Combining N-representability conditions on a budget: 12 electrons in 9 orbitals of the molecule NC=NO with its N3–O bond stretched to 2.85 Å

The molecule CH₄N₂O (SMILES NC=NO, with its heavy atoms numbered from the left), with its N3–O bond stretched from 1.41 to 2.85 Å. Bond lengths in Å: C–N3 1.27; C–H7 1.09. We keep 12 electrons in 9 localized RHF/cc-pVDZ orbitals, and freeze the other 20. Filled in the mean field: 1 = σ(N3–O), 2 = σ(C–H7), 3 = sp(N3), 4 = p(O), 5 = sp(N1), 6 = π(C–N3). Empty: 7 = π*(C–N3), 8 = σ*(N3–O), 9 = σ*(C–H7).

H = Σ h_pq E_pq + ½ Σ (pq|rs)(E_pq E_rs − δ_qr E_ps), where E_pq = a_p†a_q + b_p†b_q, and a and b annihilate up and down electrons. Our bounds are for this finite model, defined by these rounded integrals, with h_pq = h_qp, (pq|rs) = (qp|rs) = (rs|pq) and all others zero. Repulsion integrals under 12 were replaced by their mean field. All energies are in millihartree.
h11 = −3644, h22 = −4012, h33 = −4414, h44 = −3396, h55 = −3240, h66 = −4199, h77 = −3705, h88 = −4041, h99 = −3036, h12 = −92, h13 = −32, h15 = −6, h16 = −1, h18 = −357, h19 = 43, h23 = 23, h25 = −10, h26 = 1, h28 = −77, h29 = −346, h35 = 1, h36 = 1, h38 = −57, h39 = −2, h45 = 1, h46 = −4, h56 = −63, h57 = −245, h58 = 13, h67 = 206, h78 = −3, h79 = 2, h89 = −27
(11|11) = 475, (11|22) = 206, (11|33) = 317, (11|44) = 511, (11|55) = 152, (11|66) = 278, (11|77) = 238, (11|88) = 410, (11|99) = 204, (22|22) = 701, (22|33) = 258, (22|44) = 151, (22|55) = 291, (22|66) = 355, (22|77) = 443, (22|88) = 268, (22|99) = 637, (33|33) = 776, (33|44) = 186, (33|55) = 212, (33|66) = 530, (33|77) = 421, (33|88) = 539, (33|99) = 249, (44|44) = 767, (44|55) = 109, (44|66) = 169, (44|77) = 153, (44|88) = 341, (44|99) = 154, (55|55) = 641, (55|66) = 263, (55|77) = 352, (55|88) = 202, (55|99) = 284, (66|66) = 552, (66|77) = 479, (66|88) = 449, (66|99) = 340, (77|77) = 518, (77|88) = 369, (77|99) = 423, (88|88) = 535, (88|99) = 258, (99|99) = 637
(13|13) = 26, (14|14) = 25, (18|18) = 197, (27|27) = 32, (28|28) = 13, (29|29) = 151, (36|36) = 59, (37|37) = 41, (38|38) = 76, (48|48) = 12, (57|57) = 53, (67|67) = 130, (68|68) = 18, (79|79) = 21
(11|18) = −101, (11|19) = −32, (11|28) = 16, (11|29) = 12, (11|38) = 21, (11|57) = 22, (11|67) = −44, (11|89) = 16, (22|12) = −30, (22|18) = 63, (22|19) = 34, (22|28) = −54, (22|29) = 19, (22|39) = −12, (22|56) = 25, (22|57) = 47, (22|67) = 93, (22|89) = −32, (33|12) = 32, (33|18) = 192, (33|28) = 40, (33|29) = 38, (33|39) = 26, (33|56) = −33, (33|57) = 51, (33|67) = −166, (33|89) = −19, (44|18) = −218, (44|19) = −46, (44|38) = 20, (44|57) = 12, (44|67) = −15, (44|89) = 30, (55|18) = 52, (55|19) = 13, (55|29) = 45, (55|38) = −12, (55|57) = −102, (55|58) = −13, (55|67) = 52, (55|89) = −13, (66|12) = 22, (66|18) = 154, (66|28) = 17, (66|29) = 69, (66|57) = 57, (66|67) = −75, (66|89) = −23, (77|18) = 117, (77|19) = 14, (77|29) = 99, (77|56) = 12, (77|57) = 44, (77|67) = 26, (77|89) = −31, (88|12) = 26, (88|18) = 84, (88|19) = −14, (88|28) = 33, (88|29) = 37, (88|38) = 15, (88|39) = 12, (88|56) = −20, (88|57) = 42, (88|67) = −106, (99|12) = −28, (99|18) = 55, (99|19) = 37, (99|28) = −46, (99|56) = 25, (99|57) = 43, (99|67) = 88, (99|89) = −29
(12|18) = 15, (12|29) = 13, (12|67) = −15, (13|38) = 44, (14|48) = −17, (18|19) = 24, (18|28) = 14, (18|29) = 19, (18|57) = 16, (18|67) = −50, (18|89) = −23, (26|27) = 18, (26|79) = 13, (27|69) = 12, (27|79) = 23, (28|67) = −29, (29|57) = 16, (29|67) = 32, (29|89) = −20, (36|37) = −47, (56|67) = 31, (68|78) = −12, (69|79) = 12

What is the best lower bound on the energy E of the lowest singlet that we can find, if the conditions that we add to P, Q and G may cost 8000 in all? The variational 2-RDM (two-electron reduced density matrix) lower bound, or bootstrap, is a semidefinite program. Its unknowns are the one- and two-body moments (expectation values), and it minimizes ⟨H⟩ under conditions that the true state meets. The moments that it finds, the minimizer, need not be those of any state. They can be taken real, and averaged over spin rotations. We start with the sum rules ⟨N⟩ = 12, ⟨E_pq N⟩ = 12⟨E_pq⟩ and ⟨S²⟩ = 0, and with ⟨O†O⟩ ≥ 0 for every O that removes two electrons (the P condition), adds two (Q) or moves one (G).

For orbital 1, say, α1 = a1†a1, β1 = b1†b1, α1′ = 1 − α1, n1 = E11, m1 = 2 − n1, S1 is its spin, and z1, s1 and d1 project on zero, single and double occupation. A configuration lists the number of electrons in each orbital. The upper bound comes from a truncated configuration-interaction (CI) trial state, here multireference CISD (up to two electrons moved from 222222000, 022222020 or 122222010), at −26334.484. Its main configurations, with their weights rounded down, are 222222000 65.0%, 022222020 19.1%, 122222010 7.4%, 222220200 1.5%, 022222011 1.4%, 222221100 0.97%. We build several such states with the help of full CI, which is affordable here, and pick one with a small error. Full CI also guides the search, by showing how much is left to gain. Numbers are computed in floating point unless they are called proved. Proved bounds are rounded outwards. Unproved energies and gains can be off by 1 in their last digit, as we round them so that they add up. Working uses the printed numbers, an expectation value given without working uses the unrounded moments, and a 0 may be a small number rounded.

P, Q and G give −26349.703, which leaves a gap of 15.219. We show a few of the moments, rounded, in units of 10⁻⁴. We mostly pick ones that differ a lot from the trial state's, or that a test below depends on.
moment | meaning | trial state | minimizer
z2 | σ(C–H7) empty | 65 | 118
m2n7 | holes in σ(C–H7) times electrons in π*(C–N3) | 37 | 293
m2n9 | holes in σ(C–H7) times electrons in σ*(C–H7) | 286 | 473
m6n8 | holes in π(C–N3) times electrons in σ*(N3–O) | 499 | 1007
n7n8 | electrons in π*(C–N3) times electrons in σ*(N3–O) | 535 | 1061
S2·S7 | spin correlation of σ(C–H7) and π*(C–N3) | 3 | 20
E92² | a pair from σ(C–H7) to σ*(C–H7) | −1502 | −1939
Against the trial state, the minimizer changes the terms of H that move no electrons by +20.89. Among the others, it saves most on moving a pair from σ(C–H7) to σ*(C–H7) (−6.59), then two electrons from σ(N3–O) and π(C–N3) to π*(C–N3) and σ*(N3–O) (−4.83), then an electron from π(C–N3) to π*(C–N3) (−4.62).
With K = n7 + n8 + n9 electrons excited, ⟨K(K − 1)⟩/⟨K⟩ would be 1 for double excitations alone. It is 1.01 in the trial state and 1.28 in the minimizer, whose excitations come in larger bunches.

Erdahl's T1 condition is ⟨O†O + OO†⟩ ≥ 0 for any sum O of products of three annihilators. The three-body terms cancel. T2 is like T1, but for products of a creator followed by two annihilators. The negative eigenvalues of the whole T1 matrix, over spin orbitals, add up to −3002 in those units, with most weight on products of the orbitals 279 (11%), 168 (8%), 129 (8%) and 678 (7%). Those of T2 add up to −18096, led by 1†67 (3%), 8†67 (3%), 6†29 (2%) and 7†18 (2%).

To find the numbered tests, we scan thousands of simple inequalities at the minimizer, and pick a few that it breaks, favouring short ones with a large estimated gain.

(1) An odd number of electrons in σ(C–H7), π*(C–N3) and σ*(C–H7) leaves a net spin. With Y = m2 − n7 − n9 + 1 and T = S2 − S7 + S9, Y + 2Tz is odd, so its square is at least 1, and averaging over rotations gives 3Y² + 4T² ≥ 3.
⟨Y²⟩ = ⟨1 + 3 m2 − n7 − n9 + 2 z2 + 2 d7 + 2 d9 − 2 m2n7 − 2 m2n9 + 2 n7n9⟩ = 10000 + 3(260) − 1024 − 467 + 2(118) + 2(328) + 2(117) − 2(293) − 2(473) + 2(229) = 9341
⟨T²⟩ = ⟨¾ s2 + ¾ s7 + ¾ s9 − 2 S2·S7 + 2 S2·S9 − 2 S7·S9⟩ = ¾(25) + ¾(368) + ¾(234) − 2(20) + 2(−20) − 2(−6) ≈ 402
⟨3Y² + 4T² − 3⟩ = 3(9341) + 4(402) − 30000 = −369, which is impossible. The trial state gives 275.

(2) W = S2·S9 − 2 S2·S7 vanishes unless σ(C–H7) has an unpaired electron. If only orbital 9 has one too, W ≥ −¾, and if only 7 has, W ≥ −½. If both have, W is −¼ in the quartet and ¼ ± ½√7 in the doublets. So, rounding down, W ≥ −(9/8) s2.
⟨(9/8) s2 + S2·S9 − 2 S2·S7⟩ = (9/8)(25) + (−20) − 2(20) ≈ −32, which is impossible. The trial state gives 32.

(3) The spin of σ(C–H7) can't pair fully with π(C–N3) and σ*(C–H7) at once. They have spin j ≤ 1, and its product with a spin ½ is at least −(j + 1)/2. So S2·(S6 + S9) ≥ −s2.
⟨s2 + S2·S6 + S2·S9⟩ = 25 + (−21) + (−20) = −16, which is impossible. The trial state gives 19.9.

(4) The spin of π*(C–N3) can couple to σ(C–H7) only while that holds one electron, and S2·S7 is −¾ in a singlet and ¼ in a triplet. So S2·S7 ≤ ¼ s2.
⟨¼ s2 − S2·S7⟩ = ¼(25) − 20 = −13.75, which is impossible. The trial state gives 9.3.

T2′ extends T2 by letting each of its two squares add its own single annihilators, on any of the same orbitals, to O. Braces limit O to some orbitals. Three sets in braces give the orbitals for each of O's three factors. Doublet or quartet limits O to that spin. We can ask that a few orbitals have a positive reduced density matrix, with only the electron numbers and spins that the other orbitals can complete. Its higher moments are new unknowns, shared with any other condition on those orbitals.
A condition's cost is its number of Lagrange multipliers: one for an equation or inequality, and r(r + 1)/2 for each spin block with r rows, which makes 10044 for P, Q and G. Its least eigenvalue is that of its matrix at the current minimizer, in the moments' units, with a row for each distinct product of operators. Its gain is the rise in the bound when we add it and solve again. A density matrix has a row for each allowed state. Higher moments are chosen to make the least eigenvalue as large as possible, even where kept conditions share them.
These are the candidates, each tried on its own. Some come from the tests. The others are of types drawn at random, with any orbitals picked from many choices for a large estimated gain, at this minimizer or at the one with another candidate added.
condition | cost | least eigenvalue | gain
(a) (1) for every choice of orbitals | 252 | – | 0.112
(b) (2) for every choice of orbitals | 504 | – | 0.126
(c) quartet T1 on {1,2,3,5,6,7,8,9} | 1596 | −43 | 1.598
(d) density matrices of {2,6,7,9} and {2,7,8,9} | 1804 | −1.6 | 3.679
(e) T2 on {2,3,9}†{2,3,8}{1,2,3,8,9} | 2394 | −29 | 0.903
(f) quartet T2 on {1,2,5,6,7,8}†{1,6,7,8,9}{2,6,7,8,9} | 4095 | −109 | 4.747
(g) T2′ on {1,2,6,7,8}†{1,6,7,8}{1,6,7,8} | 4560 | −159 | 1.675
(h) T2′ on {1,2,6,9}†{2,6}{1,6,7,8,9} | 4582 | −77 | 2.658

Do the gains add? We try some pairs.
conditions | cost | sum of their gains | gain together
(a) and (c) | 1848 | 1.710 | 1.598
(a) and (e) | 2646 | 1.015 | 0.948
(a) and (f) | 4347 | 4.859 | 4.747
(a) and (g) | 4812 | 1.787 | 1.732
(b) and (e) | 2898 | 1.029 | 0.919
(b) and (f) | 4599 | 4.873 | 4.747
(b) and (h) | 5086 | 2.784 | 2.658
(c) and (e) | 3990 | 2.501 | 2.041
(c) and (f) | 5691 | 6.345 | 5.247
(c) and (h) | 6178 | 4.256 | 3.582
(f) and (g) | 8655 | 6.422 | 4.892
(g) and (h) | 9142 | 4.333 | 3.674
Of these pairs, (f) and (g) overlap most, by 1.530. No pair gains much more than its parts.

These are all the combinations that fit the budget and leave no room for another candidate.
conditions | cost | sum of their gains | gain together
(a), (b), (c), (d) and (e) | 6550 | 6.418 | 4.650
(a), (b), (c) and (f) | 6447 | 6.583 | 5.247
(a), (b), (c) and (g) | 6912 | 3.511 | 3.075
(a), (b), (c) and (h) | 6934 | 4.494 | 3.582
(a), (b), (d) and (f) | 6655 | 8.664 | 5.825
(a), (b), (d) and (g) | 7120 | 5.592 | 5.176
(a), (b), (d) and (h) | 7142 | 6.575 | 4.133
(a), (b), (e) and (f) | 7245 | 5.888 | 5.247
(a), (b), (e) and (g) | 7710 | 2.816 | 2.630
(a), (b), (e) and (h) | 7732 | 3.799 | 3.299
(a), (c), (d) and (f) | 7747 | 10.136 | 6.114
(b), (c), (d) and (f) | 7999 | 10.150 | 6.114
(c), (d) and (g) | 7960 | 6.952 | 5.721
(c), (d) and (h) | 7982 | 7.935 | 4.747
We keep (a), (c), (d) and (f). Adding up the separate gains would have chosen (b), (c), (d) and (f), and lost 0.000.

The gap is now 9.105. What is still wrong with the minimizer?
moment | meaning | trial state | minimizer
n7 | electrons in π*(C–N3) | 796 | 957
z3 | sp(N3) empty | 18 | 37
n7n8 | electrons in π*(C–N3) times electrons in σ*(N3–O) | 535 | 843
E76 | an electron from π(C–N3) to π*(C–N3) | 1666 | 1694
E31n8 | an electron from σ(N3–O) to sp(N3), times electrons in σ*(N3–O) | 611 | 808
Against the trial state, the minimizer changes the terms of H that move no electrons by +15.01. Among the others, it saves most on moving an electron from π(C–N3) to π*(C–N3) (−3.98), then an electron from σ*(N3–O) to σ*(C–H7) (−3.50), then two electrons from σ(N3–O) and π(C–N3) to π*(C–N3) and σ*(N3–O) (−3.24).

The negative eigenvalues of T1 add up to −442, led by 677 (9%), 279 (8%), 667 (7%) and 379 (5%). Those of T2 add up to −4945, led by 1†18 (3%), 8†18 (3%), 7†67 (2%) and 6†67 (2%).

(5) This tests the amplitude for moving an electron from σ(N3–O) to sp(N3) with the T2 operators u = b3†a3a8, v = b1†a3a8 and w = b9†a3a8, writing (u,v) for ⟨u†v + vu†⟩.
(u,u) = ⟨α3β3′α8 + α3′β3α8′⟩ = ⟨½ m3 − z3 + ⅔ S3·S8⟩ = ½(109) − 37 + ⅔(−2) ≈ 16.2
(v,v) = ⟨β1′α3α8 + β1α3′α8′⟩ = ⟨½ m3 − ¼ m1m3 + ¼ m1n8 − ¼ m3n8 + ⅓ S1·S3 + ⅓ S1·S8 + ⅓ S3·S8⟩ = ½(109) − ¼(73) + ¼(9509) − ¼(211) + ⅓(−24) + ⅓(−600) + ⅓(−2) ≈ 2152
(w,w) = ⟨α3α8β9′ + α3′α8′β9⟩ = ⟨½ n8 − ¼ m3n8 + ¼ m3n9 − ¼ n8n9 + ⅓ S3·S8 + ⅓ S3·S9 + ⅓ S8·S9⟩ = ½(5330) − ¼(211) + ¼(73) − ¼(340) + ⅓(−2) + ⅓(−3) + ⅓(−126) ≈ 2502
(u,v) = ⟨b3†b1α3′ − b3†b1α8⟩ = ⟨½ m3E31 − ⅓ E31n8 − ⅙ E81E38⟩ = ½(29) − ⅓(808) − ⅙(−413) = −186
(u,w) = ⟨b9†b3α3′ − b9†b3α8⟩ = ⟨½ E93m3 − ⅓ E93n8 − ⅙ E83E98⟩ = ½(8) − ⅓(−523) − ⅙(330) ≈ 123
(v,w) = ⟨b9†b1α3′ − b9†b1α8⟩ = ⟨⅓ E91m3 − ⅓ E91n8 − ⅙ E93E31 − ⅙ E81E98⟩ = ⅓(−26) − ⅓(−376) − ⅙(−46) − ⅙(−330) ≈ 179
For O = 20u + 2v − w, (O,O) = 400(16.2) + 4(2152) + 2502 + 80(−186) − 40(123) − 4(179) = −2926, which is impossible. The trial state gives 2046.

Leaving out each addition in turn would lose 0.000, 0.289, 0.867 and 1.669. So (1) for every choice of orbitals could now be dropped. For comparison, P, Q and G would leave 8.304 with all of T1 at a cost of 32490, or 3.020 with all of T2′ at a cost of 332028.

For the conditions that we kept, the Lagrange multipliers write H as a constant plus terms with nonnegative expectation values (a sum-of-squares certificate, too long to print). Rounding them and the trial state, checking in exact arithmetic and rounding the result outwards proves −26343.589 ≤ E ≤ −26334.483.
Evaluating the certificate in the trial state shows where the remaining gap is, rounded so as to add up: 0.496 in P, 1.841 in Q, 4.352 in G, 0.493 in quartet T1 on {1,2,3,5,6,7,8,9}, 0.827 in the density matrices of {2,6,7,9} and {2,7,8,9} and 1.096 in quartet T2 on {1,2,5,6,7,8}†{1,6,7,8,9}{2,6,7,8,9}. The other condition has under 0.001. Full CI gives −26336.944, so 2.460 of the gap is the trial state's own error.